A wire network of nine cells at flux 1/8 per square

· · · 1 ·
2 3 4 5 6
7 7 8 5 ·
9 · · · ·

Equal digits mark the unit squares of one cell, and thin wires follow the cells' outlines. With f = 1/8 flux quanta per square, bound the lowest eigenvalue λ of (−i d/ds − a)², where a is the vector potential along a wire and junctions are Kirchhoff. In a superconductor, λ sets the Little–Parks shift of Tc.

Bounds are rounded outwards (lower ones down, upper ones up). Percentages come from the printed bounds.

From the picture's lower left corner, the junctions are at A(1, 3), B(2, 3), C(3, 3), D(4, 3), E(0, 2), F(1, 2), G(2, 2), H(3, 2), I(4, 2), J(0, 1), K(1, 1), L(2, 1), M(3, 1). A ring of length P whose flux is δ from an integer costs at least (2πδ/P)². Share out each wire's kinetic energy among rings:

cells enclosed | wires | P | flux | level | share | share×level ≥
1 | CD CD′ | 4 | 1/8 | π²/256 | 2/5 | 0.0154
2 | AE AF EF | 4 | 1/8 | π²/256 | 3/10 | 0.0115
6 | DI DI′ | 4 | 1/8 | π²/256 | 2/5 | 0.0154
9 | JK JK′ | 4 | 1/8 | π²/256 | 2/5 | 0.0154
3, 4 | AB AF BC CH FG GH | 6 | 1/4 | π²/144 | 1/5 | 0.0137
1, 5, 6 | CD′ CH DI′ HM IM | 10 | 1/2 | π²/100 | 3/5 | 0.0592
2, 3, 4 | AB AE BC CH EF FG GH | 8 | 3/8 | 9π²/1024 | 1/10 | 0.0086
2, 3, 7 | AB AE BG EJ GL JK KL | 8 | 1/2 | π²/64 | 3/10 | 0.0462
2, 7, 9 | AE AF EJ FG GL JK′ KL | 10 | 1/2 | π²/100 | 1/10 | 0.0098
3, 4, 5 | AB AF BC CD DI FG GH HM IM | 10 | 1/2 | π²/100 | 1/10 | 0.0098
3, 4, 7 | AB AF BC CH EF EJ GH GL JK KL | 10 | 1/2 | π²/100 | 1/10 | 0.0098
3, 7, 9 | AB AF BG EF EJ GL JK′ KL | 10 | 1/2 | π²/100 | 1/5 | 0.0197
4, 5, 8 | BC BG CD DI GL IM LM | 8 | 1/2 | π²/64 | 3/10 | 0.0462
7, 8, 9 | EF EJ FG GH HM JK′ KL LM | 10 | 1/2 | π²/100 | 3/10 | 0.0296

No wire's shares may exceed 1 in all, and each wire collects share×level from every ring through it. The phase θ is for later.

wire | cells beside it | ℓ | θ = 2πf∫x dy | share used | cost per probability
AB | 3 | 1 | 0 | 1 | 0.0137 + 0.0086 + 0.0462 + 0.0098 + 0.0098 + 0.0197 = 0.1078
AE | 2 | 2 | 0 | 4/5 | 0.0115 + 0.0086 + 0.0462 + 0.0098 = 0.0761
AF | 2, 3 | 1 | −π/4 | 1 | 0.0115 + 0.0137 + 0.0098 + 0.0098 + 0.0098 + 0.0197 = 0.0743
BC | 4 | 1 | 0 | 4/5 | 0.0137 + 0.0086 + 0.0098 + 0.0098 + 0.0462 = 0.0881
BG | 3, 4 | 1 | −π/2 | 4/5 | 0.0462 + 0.0197 + 0.0462 = 0.1121
CD | 1, 5 | 1 | 0 | 4/5 | 0.0154 + 0.0098 + 0.0462 = 0.0714
CD′ | 1 | 3 | −π/4 | 1 | 0.0154 + 0.0592 = 0.0746
CH | 4, 5 | 1 | −3π/4 | 1 | 0.0137 + 0.0592 + 0.0086 + 0.0098 = 0.0913
DI | 5, 6 | 1 | −π | 4/5 | 0.0154 + 0.0098 + 0.0462 = 0.0714
DI′ | 6 | 3 | −5π/4 | 1 | 0.0154 + 0.0592 = 0.0746
EF | 2, 7 | 1 | 0 | 1 | 0.0115 + 0.0086 + 0.0098 + 0.0197 + 0.0296 = 0.0792
EJ | 7 | 1 | 0 | 1 | 0.0462 + 0.0098 + 0.0098 + 0.0197 + 0.0296 = 0.1151
FG | 3, 7 | 1 | 0 | 4/5 | 0.0137 + 0.0086 + 0.0098 + 0.0098 + 0.0296 = 0.0715
GH | 4, 8 | 1 | 0 | 4/5 | 0.0137 + 0.0086 + 0.0098 + 0.0098 + 0.0296 = 0.0715
GL | 7, 8 | 1 | −π/2 | 1 | 0.0462 + 0.0098 + 0.0098 + 0.0197 + 0.0462 = 0.1317
HM | 5, 8 | 1 | −3π/4 | 1 | 0.0592 + 0.0098 + 0.0296 = 0.0986
IM | 5 | 2 | −π | 1 | 0.0592 + 0.0098 + 0.0462 = 0.1152
JK | 7, 9 | 1 | 0 | 4/5 | 0.0154 + 0.0462 + 0.0098 = 0.0714
JK′ | 9 | 3 | π/4 | 1 | 0.0154 + 0.0098 + 0.0197 + 0.0296 = 0.0745
KL | 7 | 1 | 0 | 1 | 0.0462 + 0.0098 + 0.0098 + 0.0197 + 0.0296 = 0.1151
LM | 8 | 1 | 0 | 3/5 | 0.0462 + 0.0296 = 0.0758

The cheapest wire bounds the whole, so λ ≥ 0.0714, set by CD, DI and JK. From above, London's trial state has constant modulus. If its phase winds (0, 0, 0, 0, 0, 0, 0, 0, 0) times around the cells, its loop currents 2πj obey Kirchhoff's equations, with lengths as resistances and winding − flux as the source:

4j₁ − j₅ = −1/8
4j₂ − j₃ − j₇ = −1/8
−j₂ + 4j₃ − j₄ − j₇ = −1/8
−j₃ + 4j₄ − j₅ − j₈ = −1/8
−j₁ − j₄ + 6j₅ − j₆ − j₈ = −1/4
−j₅ + 4j₆ = −1/8
−j₂ − j₃ + 6j₇ − j₈ − j₉ = −1/4
−j₄ − j₅ − j₇ + 4j₈ = −1/8
−j₇ + 4j₉ = −1/8

Thus j ≈ (−0.0552, −0.0822, −0.1038, −0.1080, −0.0959, −0.0552, −0.0999, −0.1072, −0.0562), and Σj×(right side) ≈ 0.1199. Times 4π², over the total length 29, this gives λ ≤ 0.1633. The windings (0, 0, 0, 0, 0, 0, 1, 0, 0) give the next-lowest value, 0.1815.

Solving on each wire gives an exact count. The levels below k² number Σ⌊kℓ/π⌋ plus the negative pivots of the Hermitian matrix with diagonal Σ cot kℓ and off-diagonals −Σexp(iθ)/sin kℓ.

Here every kℓ is below π, so only the pivots count.

k | pivots, A to M | count
0.3623 | 6.41, 6.67, 7.25, 4.43, 5.97, 4.39, 6.46, 4.52, 0.586, 3.01, 1.23, 1.90, 0.012 | 0
0.3624 | 6.40, 6.67, 7.24, 4.43, 5.97, 4.39, 6.46, 4.52, 0.584, 3.00, 1.22, 1.88, −0.015 | 1

The count gives 0.131261 ≤ λ ≤ 0.131334. The rings reach 54% of that upper bound, and London's exceeds it by 24%.

The three methods at this and other fields:

flux f | rings' bound, best shares | λ | London's bound | windings
1/12 | 0.0382 | 0.0701 to 0.0702 | 0.0726 | (0, 0, 0, 0, 0, 0, 0, 0, 0)
1/8 | 0.0741 | 0.131261 to 0.131334 | 0.164 | (0, 0, 0, 0, 0, 0, 0, 0, 0)
1/6 | 0.0797 | 0.169 to 0.170 | 0.212 | (0, 0, 0, 0, 1, 0, 1, 0, 0)
1/4 | 0.123 | 0.197 to 0.198 | 0.219 | (0, 0, 0, 0, 1, 0, 1, 0, 0)
1/3 | 0.0885 | 0.264 to 0.265 | 0.356 | (0, 0, 1, 0, 1, 0, 1, 0, 0)
5/12 | 0.0648 | 0.345 to 0.346 | 0.446 | (0, 1, 0, 1, 1, 0, 1, 0, 0)
1/2 | 0.147 | 0.376 to 0.377 | 0.507 | (0, 0, 1, 0, 1, 1, 1, 1, 0)